Ground-state phase diagram of the 3-state Potts model on the three-layer fcc(100) film

The infinite three-layer fcc(100) film consists of the integer points (x, y, z) with x + y + z even and z = 0, 2 (type A) or 1 (type B), with metric R² = x² + y² + z². Each site has one of 3 colours s, and H = Σ J δ(sᵢ, sⱼ), counting each pair once, with couplings labelled by symmetry class.

class | R² | example | pairs per site
1 | 2 | (0,0,0) to (1,0,1), A–B | 8/3
1′ | 2 | (0,0,0) to (1,1,0), A–A | 4/3
1″ | 2 | (1,0,1) to (0,1,1), B–B | 2/3

Bound the ground-state energy per site, E₀, for all real J₁, J₁′ and J₁″.

With spatial averages P = ⟨δ(sᵢ, sⱼ)⟩, the energy per site is E = (8/3)J₁P₁ + (4/3)J₁′P₁′ + (2/3)J₁″P₁″. An inequality that holds in every state of a small cluster can be averaged over all the cluster's symmetry images. That makes it a linear constraint on these moments in any configuration, periodic or not. Below, a, b, c, … are the values on a cluster's sites, in order, and brackets give the classes of their pairs.

On the equilateral triangle a (0,0,0), b (1,0,1), c (0,1,1) [ab, ac in class 1; bc in 1″], weights −1, 1, 1 give ⟨Σ N²⟩ = 3 − 4P₁ + 2P₁″ ≥ 1, or L₁ = 1 − 2P₁ + P₁″ ≥ 0. Here N is the total weight of the sites of one colour, and 3 integers with a given sum have the least Σ N² when as equal as possible.
On the equilateral triangle a (0,0,0), b (1,1,0), c (1,0,1) [ac, bc in 1; ab in 1′], weights 1, 1, −1 give ⟨Σ N²⟩ = 3 − 4P₁ + 2P₁′ ≥ 1, or L₂ = 1 − 2P₁ + P₁′ ≥ 0.
On the regular tetrahedron a (0,0,0), b (1,1,0), c (1,0,1), d (0,1,1) [ac, ad, bc, bd in 1; ab in 1′; cd in 1″], unit weights give ⟨Σ N²⟩ = 4 + 8P₁ + 2P₁′ + 2P₁″ ≥ 4+1+1, or L₃ = −1 + 4P₁ + P₁′ + P₁″ ≥ 0.

These, with the obvious P₁ ≥ 0, P₁′ ≥ 0, 1 − P₁′ ≥ 0, P₁″ ≥ 0 and 1 − P₁″ ≥ 0, enclose a polytope with 8 vertices. As E is linear, its least value at a vertex bounds E₀ from below.

vertex | k with Lₖ = 0 | P₁ | P₁′ | P₁″ | E
I | 1, 2 | 1 | 1 | 1 | (8J₁ + 4J₁′ + 2J₁″)/3
II | – | 0 | 1 | 1 | (4J₁′ + 2J₁″)/3
III | 1 | 1/2 | 1 | 0 | (4J₁ + 4J₁′)/3
IV | 2 | 1/2 | 0 | 1 | (4J₁ + 2J₁″)/3
V | 1, 2 | 1/2 | 0 | 0 | 4J₁/3
VI | 3 | 1/4 | 0 | 0 | 2J₁/3
VII | 3 | 0 | 1 | 0 | 4J₁′/3
VIII | 3 | 0 | 0 | 1 | 2J₁″/3

Periodic structures realize these:
I: colour 1 everywhere.
II: colour 2 on type A and colour 1 on type B.
III: colour 1 where 2x + z ≡ 1 mod 4; otherwise colour 2 (6-site cell).
IV: colour 1 at (1,1,2); colour 2 at (0,0,0); otherwise colour 3, with periods (2,0,0), (0,2,0) (6-site cell).
V: colour 1 where x ≡ 0 mod 2; otherwise colour 2 (6-site cell).
VI: colour 1 at (0,1,1), (0,0,2); colour 2 at (0,0,0), (1,1,2); otherwise colour 3, with periods (2,0,0), (0,2,0) (6-site cell).
VII: colour 1 where 2x + z ≡ 1 mod 4; colour 2 for 3; otherwise colour 3 (6-site cell).
VIII: colour 1 at (0,0,0), (0,0,2); colour 2 at (1,1,0), (1,1,2); otherwise colour 3, with periods (2,0,0), (0,2,0) (6-site cell).

As all 8 are realized, the bound is always exact. A realized vertex is a ground state wherever no adjacent vertex (in brackets) is lower, for example:
II: J₁ ≥ 0 (I), J₁″ ≤ 0 (VII), J₁′ ≤ 0 (VIII).
III: 2J₁ + J₁″ ≥ 0 (I), J₁′ ≤ 0 (V), J₁ ≤ 0 (VII).
IV: J₁ + J₁′ ≥ 0 (I), J₁″ ≤ 0 (V), J₁ ≤ 0 (VIII).
V: 2J₁ + 2J₁′ + J₁″ ≥ 0 (I), J₁′ ≥ 0 (III), J₁″ ≥ 0 (IV), J₁ ≤ 0 (VI).
VI: J₁ ≥ 0 (V), 2J₁′ ≥ J₁ (VII), J₁″ ≥ J₁ (VIII).
VII: J₁″ ≥ 0 (II), J₁ ≥ 0 (III), J₁ ≥ 2J₁′ (VI), J₁″ ≥ 2J₁′ (VIII).
VIII: J₁′ ≥ 0 (II), J₁ ≥ 0 (IV), J₁ ≥ J₁″ (VI), 2J₁′ ≥ J₁″ (VII).

The last table starts from the box in which each moment has its own range, and admits the Lₖ by cluster size. It counts the region's vertices and those that a structure realizes. The searches whose results were kept took 0.3 s.

inequalities | vertices | realized | relative volume
none | 8 | 4 | 1.60
up to 3 sites | 8 | 7 | 1.07
up to 4 sites | 8 | 8 | 1.00